Valence bonds for a Heisenberg magnet on an open chain of five sites

Site i has spin sᵢ and spin vector Sᵢ (ħ = 1). Enclose the lowest level E₀ of total spin 1/2, for
  (a) H = S₁·S₂ + 2S₂·S₃ + 2S₃·S₄ + S₄·S₅, with all spins 1/2
  (b) H = S₁·S₂ + 4S₂·S₃ + 4S₃·S₄ + S₄·S₅, with all spins 1/2
  (c) H = 3S₁·S₂ + 2S₂·S₃ + 2S₃·S₄ + 3S₄·S₅, with all spins 1/2

Bounds, including those on percentages, are rounded outwards (lower ones down, upper ones up). Percentages come from the rounded numbers as printed.

(a) Let (i j) be the singlet ↑ᵢ↓ⱼ − ↓ᵢ↑ⱼ, and let the unpaired spin point up. A basis is a = (1 2)(3 4), b = (2 3)(4 5), c = (1 2)(4 5), d = (1 4)(2 3), e = (2 5)(3 4). The operator Tᵢⱼ = ½ − 2Sᵢ·Sⱼ is 1 minus the swap, and crossed bonds reduce by (1 3)(2 4) = (1 2)(3 4) + (1 4)(2 3) and (1 3)↑₂ = (1 2)↑₃ + (2 3)↑₁. It turns a, b, c, d, e into
  T₁₂: 2a, −c, 2c, −a, −a
  T₂₃: −d, 2b, −b, 2d, −b
  T₃₄: 2a, −e, −a, −a, 2e
  T₄₅: −c, 2b, 2c, −b, −b
Here H = 3/2 + K/2 with K = −T₁₂ − 2T₂₃ − 2T₃₄ − T₄₅, and
  Ka = −6a + c + 2d
  Kb = −6b + c + 2e
  Kc = 2a + 2b − 4c
  Kd = 3a + b − 4d
  Ke = a + 3b − 4e

The characteristic polynomial is x⁵ + 24x⁴ + 212x³ + 848x² + 1520x + 960 = (x + 4)(x² + 10x + 12)(x² + 10x + 20). The factor x² + 10x + 12 first vanishes at −5 − √13 ≈ −8.61 and x² + 10x + 20 first vanishes at −5 − √5 ≈ −7.24. The lowest root is −5 − √13 ≈ −8.6056. Hence E₀ = −1 − √13/2 ≈ −2.8028. The best single pairing, (1 2)(3 4), has −9/4, so resonance supplies about 20% of E₀.

(b) Here H = 5/2 + K/2 with K = −T₁₂ − 4T₂₃ − 4T₃₄ − T₄₅, and
  Ka = −10a + c + 4d
  Kb = −10b + c + 4e
  Kc = 4a + 4b − 4c
  Kd = 5a + b − 8d
  Ke = a + 5b − 8e

The characteristic polynomial is x⁵ + 40x⁴ + 580x³ + 3728x² + 10560x + 10240 = (x + 2)(x² + 18x + 64)(x² + 20x + 80). The factor x² + 20x + 80 first vanishes at −10 − 2√5 ≈ −14.47 and x² + 18x + 64 first vanishes at −9 − √17 ≈ −13.12. The lowest root is −10 − 2√5 ≈ −14.4721. Hence E₀ = −5/2 − √5 ≈ −4.7361. The best single pairing, (1 2)(3 4), has −15/4, so resonance supplies about 21% of E₀.

(c) Here H = 5/2 + K/2 with K = −3T₁₂ − 2T₂₃ − 2T₃₄ − 3T₄₅, and
  Ka = −10a + 3c + 2d
  Kb = −10b + 3c + 2e
  Kc = 2a + 2b − 12c
  Kd = 5a + 3b − 4d
  Ke = 3a + 5b − 4e

The characteristic polynomial is x⁵ + 40x⁴ + 580x³ + 3696x² + 9840x + 8640 = (x² + 14x + 36)(x³ + 26x² + 180x + 240). At x = −15.2 − u, x³ + 26x² + 180x + 240 is −(u³ + 19.6u² + 82.72u + 0.768), which has no zero for u ≥ 0, and at x = −15.19 it has the other sign, about 0.057. The factor x² + 14x + 36 first vanishes at −7 − √13 ≈ −10.61. So the lowest root lies between −15.2 and −15.19. Hence −5.1 ≤ E₀ ≤ −5.095. The best single pairing, (1 2)(4 5), has −9/2, so resonance supplies between 11% and 12% of E₀.